Order of two Bloch levels at M in a hexagonal lattice with plane group p31m

A particle in the infinite continuum has H = −∇² + V, with

V = −0.3 C₁ − 0.1 C₂ + 0.1 C₃
C₁ = cos x + cos y + cos(x − y)
C₂ = sin(2x − y) − sin(x − 2y) − sin(x + y)
C₃ = cos 3x + cos 3y + cos(3x − 3y)

The coordinates are the phases bᵢ·r of the cell's reciprocal basis, so ∇² = ∂x² + ∂x∂y + ∂y², with energies in units of ħ²b₁²/2m. Reciprocal vectors G = (h, j) have integer entries, and |G|² = h² + hj + j².

At Bloch vector k = (1/2, 0), sector A is even under (x, y) → (−x, −x + y). Sector B is odd under (−x, −x + y). Bound their lowest levels, E_A and E_B, and Δ = E_B − E_A.

Bounds are rounded outwards (lower ones down, upper ones up), and each term in a sum's upper bound is rounded up. Percentages, and bounds on Δ for this V, come from the printed numbers.

Term by term V ≥ −(0.3×3 + 0.1×3 + 0.1×3) = −1.5, and subdividing the cell proves V ≥ v = −0.814.

Sector A has symmetrized waves of kinetic energy 0.25, 0.75, 0.75, …, of which eleven are needed.

function | kinetic energy t | mean square
f₁ = cos(x/2) | 0.25 | 1/2
f₂ = cos(x/2 − y) | 0.75 | 1/2
f₃ = cos(3x/2 − y) + cos(x/2 + y) | 1.75 | 1
f₄ = sin(3x/2 − y) − sin(x/2 + y) | 1.75 | 1
f₅ = cos(3x/2) | 2.25 | 1/2
f₆ = sin(3x/2 − 2y) + sin(x/2 − 2y) | 3.25 | 1
f₇ = sin(5x/2 − y) − sin(3x/2 + y) | 4.75 | 1
f₈ = cos(5x/2) | 6.25 | 1/2
f₉ = cos(5x/2 − 3y) + cos(x/2 − 3y) | 7.75 | 1
f₁₀ = cos(7x/2 − 3y) + cos(x/2 + 3y) | 10.75 | 1
f₁₁ = cos(7x/2) | 12.25 | 1/2

C₁f₁ = (1/2) f₁ + f₂ + (1/2) f₃ + (1/2) f₅
C₂f₁ = (1/2) f₄ − (1/2) f₆ + (1/2) f₇
C₃f₁ = (1/2) f₈ + (1/2) f₉ + (1/2) f₁₀ + (1/2) f₁₁
Vf₁ = −0.15 f₁ − 0.3 f₂ − 0.15 f₃ − 0.05 f₄ − 0.15 f₅ + 0.05 f₆ − 0.05 f₇ + 0.05 f₈ + 0.05 f₉ + 0.05 f₁₀ + 0.05 f₁₁

So f₁ has energy θ = 0.25 − 0.15 = 0.1, and squared couplings (after normalization) w₂ = 0.3² = 0.09, w₃ = 0.15²×2 = 0.045, w₄ = 0.05²×2 = 0.005, w₅ = 0.15² = 0.0225, w₆ = 0.05²×2 = 0.005, w₇ = 0.05²×2 = 0.005, w₈ = 0.05² = 0.0025, w₉ = 0.05²×2 = 0.005, w₁₀ = 0.05²×2 = 0.005 and w₁₁ = 0.05² = 0.0025. W = V − v is nonnegative with mean 0.664 in f₁, so Cauchy–Schwarz gives W ≥ |Wf₁⟩⟨Wf₁|/⟨f₁, Wf₁⟩ (Aronszajn). This rank-one term lifts the lowest level of −∇² + v from −0.564 to at least E, for any E between that and the next level, −0.064, at which Σ w/(t + v − E) ≤ 0.664²/(E + 0.564) − 0.664. At E = −0.23 the left side is 0.09/0.166 + 0.05/1.166 + 0.0225/1.666 + 0.005/2.666 + 0.005/4.166 + 0.0025/5.666 + 0.005/7.166 + 0.005/10.166 + 0.0025/11.666 ≤ 0.543 + 0.043 + 0.014 + 0.002 + 0.002 + 0.001 + 0.001 + 0.001 + 0.001 = 0.608 and the right is at least 0.656, so E_A ≥ −0.23. V averages 0 in f₂, so f₁ + u f₂ has energy (0.1 − 0.6 u + 0.75 u²)/(1 + u²), and u = 0.39 gives E_A ≤ −0.01.

Sector B starts at t = 0.25, 1.75, 1.75, …, of which ten are needed.

function | t | mean square
g₁ = sin(x/2) | 0.25 | 1/2
g₂ = cos(3x/2 − y) − cos(x/2 + y) | 1.75 | 1
g₃ = sin(3x/2 − y) + sin(x/2 + y) | 1.75 | 1
g₄ = sin(3x/2) | 2.25 | 1/2
g₅ = cos(3x/2 − 2y) − cos(x/2 − 2y) | 3.25 | 1
g₆ = cos(5x/2 − y) − cos(3x/2 + y) | 4.75 | 1
g₇ = sin(5x/2) | 6.25 | 1/2
g₈ = sin(5x/2 − 3y) − sin(x/2 − 3y) | 7.75 | 1
g₉ = sin(7x/2 − 3y) + sin(x/2 + 3y) | 10.75 | 1
g₁₀ = sin(7x/2) | 12.25 | 1/2

C₁g₁ = −(1/2) g₁ + (1/2) g₃ + (1/2) g₄
C₂g₁ = (1/2) g₂ + (1/2) g₅ − (1/2) g₆
C₃g₁ = −(1/2) g₇ − (1/2) g₈ + (1/2) g₉ + (1/2) g₁₀
Vg₁ = 0.15 g₁ − 0.05 g₂ − 0.15 g₃ − 0.15 g₄ − 0.05 g₅ + 0.05 g₆ − 0.05 g₇ − 0.05 g₈ + 0.05 g₉ + 0.05 g₁₀

Here θ = 0.25 + 0.15 = 0.4, and w₂ = 0.05²×2 = 0.005, w₃ = 0.15²×2 = 0.045, w₄ = 0.15² = 0.0225, w₅ = 0.05²×2 = 0.005, w₆ = 0.05²×2 = 0.005, w₇ = 0.05² = 0.0025, w₈ = 0.05²×2 = 0.005, w₉ = 0.05²×2 = 0.005 and w₁₀ = 0.05² = 0.0025. Now W has mean 0.964, and E = 0.3 lies between −0.564 and 0.936. The sum is 0.05/0.636 + 0.0225/1.136 + 0.005/2.136 + 0.005/3.636 + 0.0025/5.136 + 0.005/6.636 + 0.005/9.636 + 0.0025/11.136 ≤ 0.079 + 0.020 + 0.003 + 0.002 + 0.001 + 0.001 + 0.001 + 0.001 = 0.108, against 0.964²/0.864 − 0.964 ≥ 0.111, so E_B ≥ 0.3. V averages 0 in g₃, so g₁ + u g₃ has energy (0.4 − 0.6 u + 3.5 u²)/(1 + 2 u²), and u = 0.11 gives E_B ≤ 0.37.

So far 0.31 ≤ Δ ≤ 0.6, which already puts A lower. Now let P project on a sector's n functions of least kinetic energy, listed above or not. Ritz's upper bound ignores the rest. Schur's lower bound keeps the couplings to them, but lowers V to −0.814 among them. Aronszajn's lowers W = V + 0.814 ≥ 0 to WP(PWP)⁻¹PW, and also bounds the second level, which Temple's inequality needs.

sector | n | Ritz (upper) | Schur | Aronszajn | Temple | (upper − best lower)/splitting | time
A | 1 | 0.10 | −0.32 | −0.23 | no bound | 79% | 3 ms
A | 3 | −0.017 | −0.115 | −0.096 | −0.230 | 19% | 4 ms
A | 8 | −0.0770 | −0.0799 | −0.0799 | −0.1023 | 0.69% | 4 ms
A | 19 | −0.07883 | −0.07959 | −0.07958 | −0.08964 | 0.18% | 5 ms
A | 45 | −0.07954036 | −0.07954051 | −0.07954051 | −0.07954510 | 3.6×10⁻⁵% | 8 ms
B | 1 | 0.400 | 0.296 | 0.305 | 0.218 | 23% | 3 ms
B | 3 | 0.364 | 0.325 | 0.329 | 0.308 | 8.4% | 4 ms
B | 8 | 0.3415 | 0.3389 | 0.3390 | 0.3285 | 0.60% | 4 ms
B | 19 | 0.33951 | 0.33928 | 0.33929 | 0.33760 | 0.053% | 5 ms
B | 43 | 0.33930050 | 0.33930038 | 0.33930038 | 0.33929820 | 2.9×10⁻⁵% | 9 ms

Hence 0.41884074 ≤ Δ ≤ 0.41884101, and A is lower. Among all the levels at this k (uncertified), E_A is band 1 and E_B is band 2.

First-order perturbation theory gives Δ = 0.3. Second order gives 0.1 − 0.09/0.5 − 0.05/1.5 − 0.0225/2 − 0.005/3 − 0.005/4.5 − 0.0025/6 − 0.005/7.5 − 0.005/10.5 − 0.0025/12 ≈ −0.129 for A, which is provably too low, by about 12% of |Δ|. For B it gives 0.4 − 0.05/1.5 − 0.0225/2 − 0.005/3 − 0.005/4.5 − 0.0025/6 − 0.005/7.5 − 0.005/10.5 − 0.0025/12 ≈ 0.351, which is provably too high, by about 2.8% of |Δ|.

By Hellmann–Feynman, ⟨C⟩ is a level's slope in that term's amplitude. The means in the converged states are uncertified, and the last column is proved.

term | mean in f₁ | in state A | in g₁ | in state B | Δ without the term
C₁ | 1/2 | 1.49 | −1/2 | −0.11 | [−0.000001, 0.000001]
C₂ | 0 | 0.07 | 0 | 0.14 | [0.422, 0.423]
C₃ | 0 | −0.02 | 0 | −0.04 | [0.421, 0.422]